Delsarte–Yudin and Cohn–Woo three-point bounds for 49 particles on the sphere S¹⁵ with the long-range repulsion −r

N = 49 classical particles lie on the unit sphere in ℝ¹⁶, and r is the chord between two. The energy E sums −r over all 1176 pairs, and E₀ is its minimum.

Bounds are rounded outwards (lower ones down, upper ones up). The percentages that pairs and triples leave or close come from the printed bounds.

With t = x·y = 1 − r²/2, a pair has f(t) = −(2 − 2t)^(1/2). The zonal polynomials of S¹⁵ are P₁ = t, P₂ = (16t² − 1)/15, P₃ = (6t³ − t)/5, P₄ = (120t⁴ − 36t² + 1)/85, … By the addition theorem, each structure factor S_k = 1 + (2/49) Σ_pairs P_k(t) is a sum of squares. For h = Σ c_k P_k,
E = 1200.5 c₀ − 24.5 h(1) + Σ_pairs (f − h) + 24.5 Σ_(k≥1) c_k S_k,
so E₀ ≥ 1200.5 c₀ − 24.5 h(1) if h ≤ f and c₁, c₂, … ≥ 0.

Where should h touch f? The uniform moments are ⟨t^j⟩ = 0, 1/16, 0, 1/96, … If S₁ to S_m vanished, a particle's 48 partners would have Σ t^j = 49⟨t^j⟩ − 1 = −1, 33/16, −1, −47/96, … up to j = m. Rule m, the Gauss or Radau quadrature for these sums, puts w partners at each root t of a polynomial. As f's derivatives are nonnegative, its Hermite interpolant there is an h ≤ f. Each has c_k ≥ 0, and proves E₀ ≥ 24.5 Σ w f. The last column is the rule's own 1 + Σ w P_(m+1)(t), which no real configuration can make negative. All entries are calculated from the unrounded t and w.
m | polynomial | t (w) | f(t) | lower bound | S_(m+1)
1 | 48t + 1 | −0.021 (48) | −1.429 | −1680.35 | −2.2
2 | (t + 1)(752t − 17) | −1 (2.04), 0.023 (45.96) | −2.000, −1.398 | −1674.28 | −1.2
3 | 512t² + 240t − 17 | −17/32 (6.74), 1/16 (41.26) | −1.750, −1.369 | −1673.139 | 1.4
At m = 4, the rule has a root outside (−1, 1). Rule 3 has S₅ = 1.2, S₆ = 0.83, S₇ = 0.97, S₈ = 1.0, S₉ = 1.0, and nothing negative up to k = 16, so by duality those degrees add nothing.

For an explicit h of degree 3, round the nodes to −0.5, −0.5, 0.1, 0.1 (doubled where h is tangent). Calculated unrounded and shown to 6 decimals, f's divided differences are
order 0: −1.732051, −1.732051, −1.341641, −1.341641
order 1: 0.57735, 0.650683, 0.745356
order 2: 0.122222, 0.157788
order 3: 0.059276
h = −1.732051 + 0.57735(t + 0.5) + 0.122222(t + 0.5)² + 0.059276(t + 0.5)²(t − 0.1)
= −1.414302 + 0.708464t + 0.175571t² + 0.059276t³
= −1.403329 + 0.718343 P₁ + 0.164597 P₂ + 0.049397 P₃.
Here f − h = (t + 0.5)²(t − 0.1)² f⁽⁴⁾(ξ)/24 ≥ 0, h(1) = −0.47099 and E₀ ≥ −1673.16.

Could real particles follow rule 3? Call its shells A, B. The polynomials ℓ_a = Σ ℓ_ak P_k that are 1 on shell a and 0 on the others are 0.1053 − 1.6842 P₁, 0.8947 + 1.6842 P₁. Sums of their products would be uniform averages, so a pair in shell c, at t, would carry 49 Σ ℓ_ak ℓ_bk P_k(t)/n_k − ℓ_a(1)δ_bc − ℓ_b(1)δ_ac triangles with the other sides a and b, where n_k = 1, 16 counts harmonics. The table uses the unrounded t and ℓ.
ab on c | Gram determinant | count
AA on A | −0.147 | −0.914
AB on A | 0.467 | 6.651
BB on A | 0.706 | 34.612
AA on B | 0.467 | 1.086
AB on B | 0.706 | 5.651
BB on B | 0.989 | 34.612
The count is negative for AA on A. About one particle, each of its B partners would see others at azimuthal cosines −0.537 (×5.651), 0.059 (×34.612), so (from the unrounded values) their structure factors on S¹⁴ would start 0, 0, 0.16, 1.42, 1.22, 0.83.

For three distinct particles x, y, z let u = x·y, v = x·z, p = y·z − uv and q = (1 − u²)(1 − v²). The zonal polynomials of the azimuths about x become Q₀ = 1, Q₁ = p, Q₂ = (15p² − q)/14, Q₃ = (17p³ − 3pq)/14, Q₄ = (323p⁴ − 102p²q + 3q²)/224, Q₅ = (399p⁵ − 190p³q + 15pq²)/224, … Averaged over triples, M_k[i, j] = 47⟨u^i v^j Q_k⟩ + ⟨u^(i+j) (1 − u²)^k⟩ is positive semidefinite, by the same addition theorem, and the Gram determinant requires q ≥ p². A semidefinite program adds this up to total degree D, and interval arithmetic verifies its bound.
D | moments | nearest shells t (w) with w > 0.06, uncertified | lower bound | seconds
6 | 22 | −1 (0.1), −0.53 (6.5), 0.01 (10.8), 0.08 (30.6) | −1673.119 | 0.1
8 | 40 | −0.64 (3.6), −0.22 (6.5), 0.07 (37), 0.32 (0.9) | −1673.0158 | 0.2
10 | 66 | −0.64 (3.8), −0.27 (1.3), −0.01 (31.9), 0.18 (11) | −1673.0013 | 2.0
12 | 101 | −0.64 (4.2), 0 (36.1), 0.22 (7.7) | −1672.9970 | 2.2
14 | 146 | −0.64 (4.2), 0 (36.1), 0.22 (7.7) | no gain | 6.1
16 | 203 | −0.64 (4.2), 0 (36.1), 0.22 (7.7) | no gain | 22

The best of 1000 numerical descents has, numerically, 10 kinds of site, with t from −0.8 to 0.303. Its verified energy gives −1672.9970 ≤ E₀ ≤ −1672.9417. Random positions average −1649.33, so the correlation energy (the amount that the upper bound saves) is 23.61. Pairs alone leave 0.84% of the correlation energy. Triples close 10.1% of that at D = 6, 62.4% at D = 8, 69.8% at D = 10, 72.0% at D = 12, 72.0% at D = 14 and 72.0% at D = 16, leaving 0.23%.

At D = 8 the gain over pairs (uncertified) falls to 55% without M₀, 15% without M₁ and 42% without M₂. It stays above 95% without any one of q ≥ p², M₃ and M₄. At D = 12, S₁ to S₅ are 0, 0, 0, 1.7, 0.98 in the relaxed optimum (where 0 means under 10⁻⁴) and 2.7×10⁻¹¹, 0.0032, 0.0034, 1.7, 0.88 in the trial. On the trial, the certificate's slack comes from penalized triangles (52%), M₂ (22%), M₃ (17%), pairs off the contacts (6%) and smaller terms (3%). No pair's slack can exceed the gap, so interval bounds on it show that a ground state has every r ≥ 0.11.